Binary alloy on the hcp lattice, with V₁, V₁′, V₄ and W

The infinite hcp lattice consists of the integer points (x, y, z) with x − y ≡ 0 mod 3 for even z and x − y ≡ 1 mod 3 for odd z, with metric R² = x² + xy + y² + 2z². Each site has an occupation n = 0 or 1, and H = Σ V nᵢnⱼ + Σ W nᵢnⱼnₖ, counting each pair once, with couplings labelled by symmetry class. A solute atom has n = 1, and a host atom n = 0. W acts on every image of the right triangle (0,0,0), (1,1,0), (0,2,1) (12 per site).

class | R² | example | pairs per site
1 | 3 | (0,0,0) to (1,1,0), Δz = 0 | 3
1′ | 3 | (0,0,0) to (1,0,1), Δz = ±1 | 3
4 | 9 | (0,0,0) to (2,1,1), Δz = ±1 | 6

Bound the least energy per site E₀ at each concentration θ from 0 to 1, for (V₁, V₁′, V₄, W) = (6, 5, −3, −1) and (6, 3, −1, −1).

With spatial averages θ = ⟨n⟩, P = ⟨nᵢnⱼ⟩ and T = ⟨nᵢnⱼnₖ⟩, the energy per site is E = 3V₁P₁ + 3V₁′P₁′ + 6V₄P₄ + 12WT. An inequality that holds in every state of a small cluster can be averaged over all the cluster's symmetry images. That makes it a linear constraint on these moments in any configuration, periodic or not. Below, a, b, c, … are the values on a cluster's sites, in order, and brackets give the classes of their pairs. Coexisting domains of two structures attain the chord between their points (θ, E). Kanamori's method proves a chord to be E₀ by writing E minus the chord as a sum of nonnegative terms.

For (6, 5, −3, −1), E = 18P₁ + 15P₁′ − 18P₄ − 12T. A search of periodic cells suggests these structures, with moments (θ, P₁, P₁′, P₄, T):
I: the pure host; (0, 0, 0, 0, 0); E = 0
II: solute atoms only where 4x − y ≡ 0, 7 mod 18 (12-site cell, space group P2₁/m); (1/6, 0, 0, 1/12, 0); E = −3/2
III: solute atoms only where x − y ≡ 0, 4 mod 9 (6-site cell, space group Cmcm); (1/3, 1/9, 0, 2/9, 0); E = −2
IV: solute atoms only where y + 2z ≡ 0, 1 mod 4 (8-site cell, space group Pnma); (1/2, 1/6, 1/6, 1/3, 1/12); E = −3/2
V: the pure solute; (1, 1, 1, 1, 1); E = 3

On the triangle a (0,0,0), b (−1,2,0), c (2,1,1) [ab in class 1; ac, bc in 4], the integer N = a+b−c has ⟨N⟩ = θ and ⟨N²⟩ = 3θ + 2P₁ − 4P₄, so N(N−1) ≥ 0 gives L₁ = θ + P₁ − 2P₄ ≥ 0.
On the right triangle a (0,0,0), b (1,1,0), c (0,2,1) [bc in class 1′; abc in T], L₂ = ⟨bc(1−a)⟩ = P₁′ − T ≥ 0.
Chord I–II is exact, as E + 9θ = 9L₁ + 12L₂ + 9P₁ + 3P₁′ ≥ 0.
On a (0,0,0), b (1,1,0), c (−1,2,0), d (0,3,0), e (1,0,1), f (−1,1,1), g (2,1,1), k (0,2,1), add these lines, whose means follow the arrows:
  6(d + g) − 2(a + b + c + e + f + k) → 0
  8(ac + ef) + 3(cd + eg) + 2(ab + bc + ek + fk) → 30P₁
  8af + 5(ae + cf) + 2(be + bk + ck) → 24P₁′
  −6(ag + cg + de + df) → −24P₄
  2(ak + bf + ce) − 6dg → 0, in a further class 2, with R² = 6
  3(bdg + dgk) − 2(abk + ack + bce + bef + bfk + cek) − 3(ace + cef) − 4(abf + afk) − 5(aek + bcf) → −30T
Over 2⁸ states the least sum is −2, so L₃ = 1 + 15P₁ + 12P₁′ − 12P₄ − 15T ≥ 0.
Chord II–III is exact, as E − (−3θ − 1) = 3L₁ + L₃ + 3P₁′ + 3T ≥ 0.
On the sites of L₃, add:
  −(c + e) − 2(b + k) → −6θ
  ac + bc + bd + cd + ef + eg + ek + gk → 8P₁
  3bk + 2(be + ck) + af + bg + dk → 10P₁′
  −(ag + cg + de + df) → −4P₄
  −(abk + ack + bce + bdg + bef + bfk + cek + dgk) → −8T
Over 2⁸ states the least sum is −2, so L₄ = 1 − 3θ + 4P₁ + 5P₁′ − 2P₄ − 4T ≥ 0.
Chord III–IV is exact, as E − (3θ − 3) = 6L₁ + 3L₄ ≥ 0.
On a (2,−1,0), b (0,0,0), c (3,0,0), d (1,0,1), e (2,1,1), f (0,2,1), add:
  2f − (b + c) − 2(a + d) → −4θ
  2(ab + ac) + ef → 5P₁
  2(ad + bd) + ce → 5P₁′
  −(be + cf) − 2af → −4P₄
  cd − bf → 0, in class 2
  −(acd + ace + bdf + cde) → −4T
Over 2⁶ states the least sum is −2, so L₅ = 2 − 4θ + 5P₁ + 5P₁′ − 4P₄ − 4T ≥ 0.
Chord IV–V is exact, as E − (9θ − 6) = 3L₁ + 3L₅ ≥ 0.

The formation energies E − 3θ are −2 (II), −3 (III) and −3 (IV). A linear program at fixed θ also bounds E₀, starting from the range that the one-site moment leaves each term alone (Fréchet's inequalities). The table gives its bound at the θ of II, III and IV as larger clusters are admitted, and the worst gap there, relative to the 15/4 by which IV beats a random arrangement with the same θ, which has E = 9/4.

θ | 1/6 | 1/3 | 1/2 | gap
each term alone (Fréchet) | −5 | −10 | −15 | 360%
plus L on ≤ 3 sites | −3/2 | −3 | −9/2 | 80%
plus L on ≤ 6 sites | −3/2 | −3 | −3/2 | 27%
plus L on ≤ 8 sites | −3/2 | −2 | −3/2 | 0

For (6, 3, −1, −1), E = 18P₁ + 9P₁′ − 6P₄ − 12T. The candidates are:
I: θ = 0, E = 0
II: θ = 1/6, E = −1/2
VI: solute atoms only where y + 2z ≡ 0 mod 4 (8-site cell, space group Pmmn); (1/4, 0, 0, 1/12, 0); E = −1/2
VII: solute atoms only where x + y ≡ 0 mod 2 (4-site cell, B19 order); (1/2, 1/6, 1/6, 1/6, 1/6); E = 3/2
VIII: host atoms only at (0,0,0), (0,2,1), with periods (0,0,2), (2,2,0), (−2,4,0) (8-site cell, D0₁₉ order); (3/4, 1/2, 1/2, 1/2, 1/2); E = 9/2
V: θ = 1, E = 9

On (0,0,0), (1,1,0), (0,2,1) [ab in class 1; abc in T], L₆ = ⟨ab(1−c)⟩ = P₁ − T ≥ 0.
Chord I–II is exact, as E + 3θ = 3L₁ + 9L₂ + 3L₆ + 12P₁ ≥ 0.
Chord II–VI is exact, as E + 1/2 = 3L₂ + (1/2)L₃ + (3/2)L₆ + 9P₁ ≥ 0.
On the regular tetrahedron a (2,−1,0), b (0,0,0), c (1,1,0), d (1,0,1) [ab, ac, bc in 1; ad, bd, cd in 1′], N = a+b+c+d has ⟨N⟩ = 4θ and ⟨N²⟩ = 4θ + 6P₁ + 6P₁′, so (N−1)(N−2) ≥ 0 gives L₇ = 1 − 4θ + 3P₁ + 3P₁′ ≥ 0.
On the sites of L₃, add:
  −(a + c + e + f) − 4(b + k) → −12θ
  4(ac + bd + ef + gk) + 3(bc + cd + eg + ek) + 2(ab + fk) → 32P₁
  4(af + bk) + 2(bg + dk) + ae + be + cf + ck → 16P₁′
  −3(ag + cg + de + df) → −12P₄
  ak + bf − 2ce → 0, in class 2
  −(ace + cef) − 2(abf + abk + ack + aek + afk + bcf + bef + bfk) − 3(bdg + dgk) → −24T
Over 2⁸ states the least sum is −4, so L₈ = 1 − 3θ + 8P₁ + 4P₁′ − 3P₄ − 6T ≥ 0.
On a (2,−1,0), b (0,0,0), c (1,1,0), d (−1,2,0), e (0,3,0), f (1,0,1), g (−1,1,1), k (2,1,1), l (0,2,1), add:
  −(b + d + f + l) − 2c → −6θ
  2(bc + bd + cd + fg + fl + gl) + ab + ac + ce + de + fk + kl → 18P₁
  bf + bg + cf + cl + dg + dl → 6P₁′
  −(ag + al + bk + dk + ef + eg) → −6P₄
  −(bcg + bcl + bdf + bdl + bfl + bgl + cdf + cdg + cfg + cgl + dfg + dfl) → −12T
Over 2⁹ states the least sum is −2, so L₉ = 1 − 3θ + 9P₁ + 3P₁′ − 3P₄ − 6T ≥ 0.
Chord VI–VII is exact, as E − (8θ − 5/2) = (1/2)L₇ + (3/2)L₈ + (1/2)L₉ ≥ 0.
On a (0,0,0), b (1,1,0), c (−1,2,0), d (1,0,1), e (2,1,1), f (0,2,1), add:
  2(a + c) − 4(b + e) − 6(d + f) → −16θ
  6(de + df + ef) + 2(ab + ac + bc) → 24P₁
  4(bd + bf) + 2be + ad + cf → 12P₁′
  −4(ae + ce) → −8P₄
  −(acd + acf) − 3(adf + cdf) − 4(abf + bcd) → −16T
Over 2⁶ states the least sum is −6, so L₁₀ = 3 − 8θ + 12P₁ + 6P₁′ − 4P₄ − 8T ≥ 0.
Chord VII–VIII is exact, as E − (12θ − 9/2) = (3/2)L₁₀ ≥ 0.
On the tetrahedron a (0,0,0), b (1,1,0), c (2,1,1), d (0,2,1) [cd in 1; bc, bd in 1′; ac in 4; abd in T], L₁₁ = ⟨a(1−c)(1−d) + a(1−b)(1−c) + bcd(1−a) + (1−a)(1−b)(1−c)(1−d)⟩ = 1 − 2θ + P₁ + 2P₁′ − P₄ − T ≥ 0.
On the tetrahedron a (0,0,0), b (1,1,0), c (−1,2,0), d (1,0,1), add:
  2d − 2(a + b + c) → −4θ
  2(ab + ac + bc) → 6P₁
  −(ad + bd) → −2P₁′
  −(acd + bcd) → −2T
Over 2⁴ states the least sum is −2, so L₁₂ = 1 − 2θ + 3P₁ − P₁′ − T ≥ 0.
Chord VIII–V is exact, as E − (18θ − 9) = 3L₆ + 6L₁₁ + 3L₁₂ ≥ 0.
The formation energies E − 9θ are −2 (II), −11/4 (VI), −3 (VII) and −9/4 (VIII).

The searches whose results were kept took 1 s.